Two-electron density-matrix bounds for doublet BeB, (5e, 8o)

The bond length is set to 1.97 Å. H is the Coulomb Hamiltonian of 5 electrons in the 8 natural orbitals of a ²B₁ CASSCF/def2-SVP solution, with 2 inner orbitals (2 a₁) kept full. This finite model is defined by its integrals in double precision, and its lower bounds say nothing about the continuum.

Orbitals (C2v labels; main atomic weights):
1 (a₁): σ; B 2s 64%, Be 2s 24%
2 (a₁): mixed σ; Be 2s 41%, B 2s 30%
3 (b₁): π; B 2p 86%, Be 2p 14%
4 (a₁): nonbonding σ; B 2p 50%, Be 2p 26%
5 (b₂): π; B 2p 83%, Be 2p 15%
6 (b₁): π*; Be 2p 84%, B 2p 14%
7 (b₂): π*; Be 2p 83%, B 2p 15%
8 (a₁): σ*; Be 2p 63%, B 2p 15%

The determinant Φ with occupations |22100000⟩ and unpaired spins up lies at −39.0354 hartree. E is H's lowest doublet eigenvalue, in millihartree (mEh) from there, and −E will be called the correlation energy. How closely does each positivity condition bound E, and what does it forbid?

Energy bounds are rounded outwards (lower ones down, upper ones up). The gaps and percentages that follow come from the printed numbers, and are rounded down where marked ≥.

⟨H⟩ is linear in the one- and two-electron density matrices (the moments), so its minimum under conditions that every state obeys is a lower bound, here certified in interval arithmetic. The minimizing moments are called the optimum. With annihilators a, occupations n = a†a and their total N, ⟨B†B⟩ ≥ 0 for any linear combination B of monomials aa (D), a†a† (Q) or a†a (G). For aaa (T1) or a†aa (T2), the three-electron terms cancel in ⟨B†B + BB†⟩ ≥ 0. With S_z = S = 1/2, the sum rules are ⟨X(N↑ − 3)⟩ = ⟨X(N↓ − 2)⟩ = ⟨XS₊⟩ = 0 for X = 1 or a†a. They fix 3 ↑↑, 6 ↑↓ and 1 ↓↓ electron pairs, and 10, 30 and 15 hole pairs. The 876 distinct moments fill blocks of these sizes.
operators | A₁ | A₂ | B₁ | B₂
D, Q, ΔS_z = 0 | 24 | 8 | 16 | 16
D, Q, ΔS_z = ±1 | 8 | 4 | 8 | 8
G, ΔS_z = 0 | 48 | 16 | 32 | 32
G, ΔS_z = ±1 | 24 | 8 | 16 | 16
T1, ΔS_z = ±1/2 | 64 | 48 | 56 | 56
T1, ΔS_z = ±3/2 | 12 | 16 | 14 | 14
T2, ΔS_z = ±1/2 | 224 | 144 | 184 | 184
T2, ΔS_z = ±3/2 | 64 | 48 | 56 | 56

H couples Φ by V = 117 mEh to a function with occupations |20120000⟩ that lies Δ = 200 above it, so those two alone reach about Δ/2 − √(V² + Δ²/4) = −54. Full CI (252 ²B₁ functions) gives a state Ψ with the leading weights |22100000⟩ 0.770, |20120000⟩ 0.117, |21010100⟩ 0.023, |21110000⟩ 0.018, |11101010⟩ 0.013, |02102000⟩ 0.0086 and occupations 1.932, 1.644, 0.975, 0.298, 0.056, 0.052, 0.025, 0.018. Another doublet lies only about 14 mEh higher, so an optimum may resemble a mixture of states more than Ψ. Ψ proves E ≤ −110.321 and is numerically exact, so a lower bound's gap to that is its own slack. Among cheaper upper bounds, CISD (60 functions) gives −100.2, CISDT (154 functions) gives −105.5 and CISDTQ (233 functions) gives −110.153, with excitations counted by orbital occupations.

In the ladder, Pauli caps each spin orbital at one electron. An eigenvalue is the least value of a condition's mean square over B with coefficients of norm 1, and the last column has those below −10⁻⁵ of the next two conditions, at each optimum.
conditions | E ≥ | gap | gap over −E | seconds | eigenvalues
D | −830 | 719.679 | 652% | 0.3 | Q −1.4, G −3.6
D+Pauli | −706 | 595.679 | 540% | 0.3 | Q −0.82, G −2.2
DQ | −476 | 365.679 | 331% | 0.3 | G −0.81, T1 −0.33
DG | −135.9 | 25.579 | 23% | 0.4 | Q −0.055, T1 −0.066
DQG | −132.2 | 21.879 | 20% | 0.4 | T1 −0.019, T2 −0.041
DQG+T1 | −128.58 | 18.259 | 17% | 0.8 | T2 −0.023
DQG+T2 | −112.002 | 1.681 | 1.5% | 6.0 | –
DQG+T1+T2 | −112.002 | 1.681 | 1.5% | 6.5 | –

D alone lets orbital 1 [σ] hold 2.23 electrons, and Pauli closes 17% of the D gap.

The D+Pauli optimum violates Q, for example on orbitals 1 [σ] and 2 [mixed σ]. Take B₁ = a†₁↑a†₁↓ and B₂ = a†₂↑a†₂↓.
rounded mean of | Ψ | D+Pauli
B₁†B₁ = (1−n₁↑)(1−n₁↓) = 1 − n₁↑ − n₁↓ + n₁↑n₁↓ | 0.016 | 0.144
B₂†B₂ = (1−n₂↑)(1−n₂↓) = 1 − n₂↑ − n₂↓ + n₂↑n₂↓ | 0.141 | 0.119
B₁†B₂ = a₁↓a₁↑a†₂↑a†₂↓ = a†₂↑a†₂↓a₁↓a₁↑ | 0.019 | −0.865
In the last column the cross term's size exceeds the Cauchy–Schwarz limit √(0.144×0.119) = 0.131. For B = B₁ + B₂, ⟨B†B⟩ = 0.144 + 0.119 − 2×0.865 = −1.467, against 0.195 in Ψ. In all, Q closes 39% of the D+Pauli gap. Imposing this 2×2 block alone gives E ≥ −669, or 16% of the gain from Q. All of Q on these 2 orbitals gives E ≥ −653, or 23% of that gain.

The DQ optimum violates G, for example on orbitals 1 [σ] and 2 [mixed σ]. For B = a†₁↑a₂↑, B†B = (1−n₁↑)n₂↑ = n₂↑ − n₁↑n₂↑ has the mean 0.024 in Ψ, but −0.421 in that optimum. In all, G closes 94% of the DQ gap. Imposing this inequality alone gives E ≥ −469, or 2.0% of the gain from G. All of G on these 2 orbitals gives E ≥ −461, or 4.4% of that gain.

The DG optimum violates Q, for example on orbitals 1 [σ], 2 [mixed σ], 4 [nonbonding σ] and 5 [π]. Take B₁ = a†₅↑a†₅↓, B₂ = a†₄↑a†₄↓, B₃ = a†₂↑a†₂↓ and B₄ = a†₁↑a†₁↓.
rounded mean of | Ψ | DG
B₁†B₁ = (1−n₅↑)(1−n₅↓) = 1 − n₅↑ − n₅↓ + n₅↑n₅↓ | 0.965 | 0.793
B₂†B₂ = (1−n₄↑)(1−n₄↓) = 1 − n₄↑ − n₄↓ + n₄↑n₄↓ | 0.826 | 0.773
B₃†B₃ = (1−n₂↑)(1−n₂↓) = 1 − n₂↑ − n₂↓ + n₂↑n₂↓ | 0.141 | 0.136
B₄†B₄ = (1−n₁↑)(1−n₁↓) = 1 − n₁↑ − n₁↓ + n₁↑n₁↓ | 0.016 | 0.038
B₁†B₂ = a₅↓a₅↑a†₄↑a†₄↓ = a†₄↑a†₄↓a₅↓a₅↑ | 0.032 | 0.052
B₁†B₃ = a₅↓a₅↑a†₂↑a†₂↓ = a†₂↑a†₂↓a₅↓a₅↑ | −0.078 | −0.096
B₁†B₄ = a₅↓a₅↑a†₁↑a†₁↓ = a†₁↑a†₁↓a₅↓a₅↑ | −0.103 | −0.151
B₂†B₃ = a₄↓a₄↑a†₂↑a†₂↓ = a†₂↑a†₂↓a₄↓a₄↑ | −0.306 | −0.297
B₂†B₄ = a₄↓a₄↑a†₁↑a†₁↓ = a†₁↑a†₁↓a₄↓a₄↑ | −0.027 | −0.096
B₃†B₄ = a₂↓a₂↑a†₁↑a†₁↓ = a†₁↑a†₁↓a₂↓a₂↑ | 0.019 | 0.008
For B = B₁ + B₂ + 2B₃ + 3B₄, the last column gives ⟨B†B⟩ = 0.793 + 0.773 + 4×0.136 + 9×0.038 + 2×0.052 − 4×0.096 − 6×0.151 − 4×0.297 − 6×0.096 + 12×0.008 = −0.402, against 0.475 in Ψ. In all, Q closes 14% of the DG gap. Imposing this 4×4 block alone gives E ≥ −135.2, or 19% of the gain from Q. All of Q on these 4 orbitals gives E ≥ −134.7, or 32% of that gain.

The DQG optimum violates T1, for example on orbitals 1 [σ], 2 [mixed σ], 3, 5 [π] and 6, 7 [π*]. Take B₁ = a₆↑a₅↑a₂↓, B₂ = a₇↑a₃↑a₂↓ and B₃ = a₅↑a₃↑a₁↓ (braces are anticommutators).
rounded mean of | Ψ | DQG
{B₁†, B₁} = n₂↓n₅↑n₆↑ + (1−n₂↓)(1−n₅↑)(1−n₆↑) = 1 − n₂↓ − n₅↑ − n₆↑ + n₂↓n₅↑ + n₂↓n₆↑ + n₅↑n₆↑ | 0.1497 | 0.1888
{B₂†, B₂} = n₂↓n₃↑n₇↑ + (1−n₂↓)(1−n₃↑)(1−n₇↑) | 0.0428 | 0.0857
{B₃†, B₃} = n₁↓n₃↑n₅↑ + (1−n₁↓)(1−n₃↑)(1−n₅↑) | 0.0179 | 0.0113
{B₁†, B₂} = [n₂↓ + (1−n₂↓)]a†₅↑a†₆↑a₇↑a₃↑ = a†₅↑a†₆↑a₇↑a₃↑ | −0.0007 | 0.0113
{B₁†, B₃} = −[n₅↑ + (1−n₅↑)]a†₂↓a†₆↑a₃↑a₁↓ = −a†₂↓a†₆↑a₃↑a₁↓ | −0.0122 | −0.0442
{B₂†, B₃} = [n₃↑ + (1−n₃↑)]a†₂↓a†₇↑a₅↑a₁↓ = a†₂↓a†₇↑a₅↑a₁↓ | −0.0072 | −0.0217
For B = B₁ + B₂ + 4B₃, the last column gives ⟨B†B + BB†⟩ = 0.1888 + 0.0857 + 16×0.0113 + 2×0.0113 − 8×0.0442 − 8×0.0217 = −0.0493, against 0.3223 in Ψ. In all, T1 closes 17% of the DQG gap. Imposing this 3×3 block alone gains next to nothing. All of T1 on these 6 orbitals gives E ≥ −132.0, or 5.5% of the gain from T1.

The DQG optimum violates T2, for example on orbitals 1 [σ], 2 [mixed σ] and 4 [nonbonding σ]. Take B₁ = a†₁↓a₂↑a₁↑ and B₂ = a†₁↓a₄↑a₂↑.
rounded mean of | Ψ | DQG
{B₁†, B₁} = n₁↑(1−n₁↓)n₂↑ + (1−n₁↑)n₁↓(1−n₂↑) = n₁↓ − n₁↑n₁↓ + n₁↑n₂↑ − n₁↓n₂↑ | 0.007 | −0.001
{B₂†, B₂} = (1−n₁↓)n₂↑n₄↑ + n₁↓(1−n₂↑)(1−n₄↑) | 0.020 | −0.003
{B₁†, B₂} = −[(1−n₁↓)n₂↑ − n₁↓(1−n₂↑)]a†₁↑a₄↑ = (n₁↓ − n₂↑)a†₁↑a₄↑ | 0.003 | 0.010
The last column's −0.003 for B₂ is already impossible, and the cross term makes it worse. For B = B₁ − B₂, ⟨B†B + BB†⟩ = −0.001 − 0.003 − 2×0.010 = −0.024, against 0.021 in Ψ. In all, T2 closes 92% of the DQG gap. Imposing this 2×2 block alone gives E ≥ −131.9, or 1.5% of the gain from T2. All of T2 on these 3 orbitals gives E ≥ −131.5, or 3.5% of that gain.

The DQG+T1 optimum violates T2, for example on orbitals 3 [π] and 6 [π*]. Take B₁ = a†₃↓a₆↑a₃↑ and B₂ = a†₆↓a₆↑a₃↑.
rounded mean of | Ψ | DQG+T1
{B₁†, B₁} = n₃↑(1−n₃↓)n₆↑ + (1−n₃↑)n₃↓(1−n₆↑) = n₃↓ − n₃↑n₃↓ + n₃↑n₆↑ − n₃↓n₆↑ | 0.021 | 0.008
{B₂†, B₂} = n₃↑n₆↑(1−n₆↓) + (1−n₃↑)(1−n₆↑)n₆↓ | 0.012 | 0.003
{B₁†, B₂} = −[n₃↑n₆↑ − (1−n₃↑)(1−n₆↑)]a†₆↓a₃↓ = (1 − n₃↑ − n₆↑)a†₆↓a₃↓ | 0.010 | 0.012
In the last column the cross term's size exceeds the Cauchy–Schwarz limit √(0.008×0.003) = 0.005. For B = B₁ − B₂, ⟨B†B + BB†⟩ = 0.008 + 0.003 − 2×0.012 = −0.013, against 0.013 in Ψ. In all, T2 closes 91% of the DQG+T1 gap. Imposing this 2×2 block alone gives E ≥ −128.54, or 0.2% of the gain from T2. All of T2 on these 2 orbitals gives E ≥ −128.54, or 0.2% of that gain.

The optima's moments, here and above, are uncertified. In this selection, n with no arrow counts both spins, and S is an orbital's spin.
rounded mean of | Ψ | DQG+T1+T2 | DQG+T1 | DQG | DQ
n₁ | 1.932 | 1.925 | 1.894 | 1.889 | 1.478
n₂ | 1.644 | 1.630 | 1.592 | 1.602 | 1.174
n₃ | 0.975 | 0.947 | 0.823 | 0.808 | 0.525
n₄ | 0.298 | 0.309 | 0.354 | 0.358 | 0.451
n₅ | 0.056 | 0.086 | 0.212 | 0.214 | 0.529
n₆ | 0.052 | 0.057 | 0.060 | 0.062 | 0.333
n₇ | 0.025 | 0.028 | 0.039 | 0.039 | 0.360
n₈ | 0.018 | 0.019 | 0.026 | 0.027 | 0.150
a†₄↑a†₄↓a₂↓a₂↑ | −0.306 | −0.303 | −0.298 | −0.300 | −0.073
a†₅↑a†₅↓a₁↓a₁↑ | −0.103 | −0.103 | −0.123 | −0.136 | −0.384
a†₅↑a†₅↓a₂↓a₂↑ | −0.078 | −0.079 | −0.071 | −0.077 | 0.200
S₁·S₂ | −0.016 | −0.019 | −0.016 | −0.013 | 0.127
S₄·S₆ | −0.013 | −0.013 | −0.012 | −0.013 | −0.001

So −112.002 ≤ E ≤ −110.321. CISD provably holds at least 100.2/132.2 ≥ 75.7% of the correlation energy by DQG, and 100.2/112.002 ≥ 89.4% by DQG+T1+T2.